Testing eight moments of five fermion modes

The c are fermion operators, and n = c†c. Does any state have these means?
  (a) ⟨n₁⟩ = 0.52, ⟨n₃⟩ = 0.96, ⟨n₅⟩ = 0.48, ⟨n₁n₂⟩ = 0, ⟨n₄n₅⟩ = 0.08, ⟨n₃c†₁c₂⟩ = −0.12, ⟨n₃c†₄c₅⟩ = −0.12, ⟨c†₁c†₄c₅c₂⟩ = −0.08
  (b) ⟨n₁⟩ = 0.68, ⟨n₃⟩ = 0.36, ⟨n₅⟩ = 0.4, ⟨n₁n₂⟩ = 0, ⟨n₄n₅⟩ = 0.04, ⟨n₃c†₁c₂⟩ = −0.08, ⟨n₃c†₄c₅⟩ = 0, ⟨c†₁c†₄c₅c₂⟩ = −0.12
  (c) ⟨n₁⟩ = 0.65, ⟨n₃⟩ = 0.25, ⟨n₅⟩ = 0.25, ⟨n₁n₂⟩ = 0, ⟨n₄n₅⟩ = 0.05, ⟨n₃c†₁c₂⟩ = 0.3, ⟨n₃c†₄c₅⟩ = 0, ⟨c†₁c†₄c₅c₂⟩ = −0.3
  (d) ⟨n₁⟩ = 0.2, ⟨n₃⟩ = 0.4, ⟨n₅⟩ = 0.4, ⟨n₁n₂⟩ = 0.12, ⟨n₄n₅⟩ = 0.08, ⟨n₃c†₁c₂⟩ = 0.12, ⟨n₃c†₄c₅⟩ = −0.08, ⟨c†₁c†₄c₅c₂⟩ = 0.12

(a) For A = x₁·c†₂c₁ + x₂·n₃ + x₃·c†₄c₅ with real x, every state has ⟨A†A⟩ = xᵀMx ≥ 0 (the G condition). Here Mᵢⱼ is the real part of ⟨Oᵢ†Oⱼ⟩, for the operators O in A. The given means are real, so the adjoint of each operator has the same mean:
  M₁₁ = ⟨n₁⟩ − ⟨n₁n₂⟩; M₁₂ = ⟨n₃c†₁c₂⟩; M₁₃ = ⟨c†₁c†₄c₅c₂⟩
  M₂₂ = ⟨n₃⟩; M₂₃ = ⟨n₃c†₄c₅⟩
  M₃₃ = ⟨n₅⟩ − ⟨n₄n₅⟩
With the given numbers, M = [[0.52, −0.12, −0.08], [−0.12, 0.96, −0.12], [−0.08, −0.12, 0.4]]. No principal 2 × 2 minor is negative. Completing squares,
  25xᵀMx = (3/8)(−x₁ + 8x₂ − x₃)² + (1/616)(−19x₁ + 77x₃)² + (927/77)x₁².

No square has a negative coefficient, which proves nothing by itself. But the means are those of −2|10110⟩ + 3|10101⟩ + 3|01110⟩ + |01101⟩ − |01011⟩ + |00111⟩ (created in the order of the modes), of squared norm 25.

(b) With the given numbers, M = [[0.68, −0.08, −0.12], [−0.08, 0.36, 0], [−0.12, 0, 0.36]]. Completing squares,
  25xᵀMx = (−x₁ + 3x₃)² + (1/4)(8x₁ − x₂)² + (35/4)x₂².

The means pass, and are those of −2|10100⟩ + 3|10010⟩ − 2|10001⟩ + |01100⟩ + |01010⟩ − |01001⟩ + 2|00101⟩ + |00011⟩, of squared norm 25.

(c) With the given numbers, M = [[0.65, 0.3, −0.3], [0.3, 0.25, 0], [−0.3, 0, 0.2]]. Completing squares,
  20xᵀMx = (−3x₁ + 2x₃)² + (2x₁ + 3x₂)² − 4x₂².

The squared forms are independent, so a negative coefficient makes xᵀMx negative for some x, and no state has these means. For example, A = −n₃ + c†₂c₁ + c†₄c₅ demands ⟨n₁⟩ + ⟨n₃⟩ + ⟨n₅⟩ − ⟨n₁n₂⟩ − ⟨n₄n₅⟩ − 2⟨n₃c†₁c₂⟩ − 2⟨n₃c†₄c₅⟩ + 2⟨c†₁c†₄c₅c₂⟩ ≥ 0, but 0.65 + 0.25 + 0.25 − 0.05 − 2·0.3 + 2·(−0.3) = −0.1.

(d) With the given numbers, M = [[0.08, 0.12, 0.12], [0.12, 0.4, −0.08], [0.12, −0.08, 0.32]]. Completing squares,
  25xᵀMx = (1/2)(2x₁ + 3x₂ + 3x₃)² + (1/14)(−13x₂ + 7x₃)² − (46/7)x₂².

No state has these means: A = −n₃ + 2c†₂c₁ − c†₄c₅ demands 4⟨n₁⟩ + ⟨n₃⟩ + ⟨n₅⟩ − 4⟨n₁n₂⟩ − ⟨n₄n₅⟩ − 4⟨n₃c†₁c₂⟩ + 2⟨n₃c†₄c₅⟩ − 4⟨c†₁c†₄c₅c₂⟩ ≥ 0, but 4·0.2 + 0.4 + 0.4 − 4·0.12 − 0.08 − 4·0.12 + 2·(−0.08) − 4·0.12 = −0.08.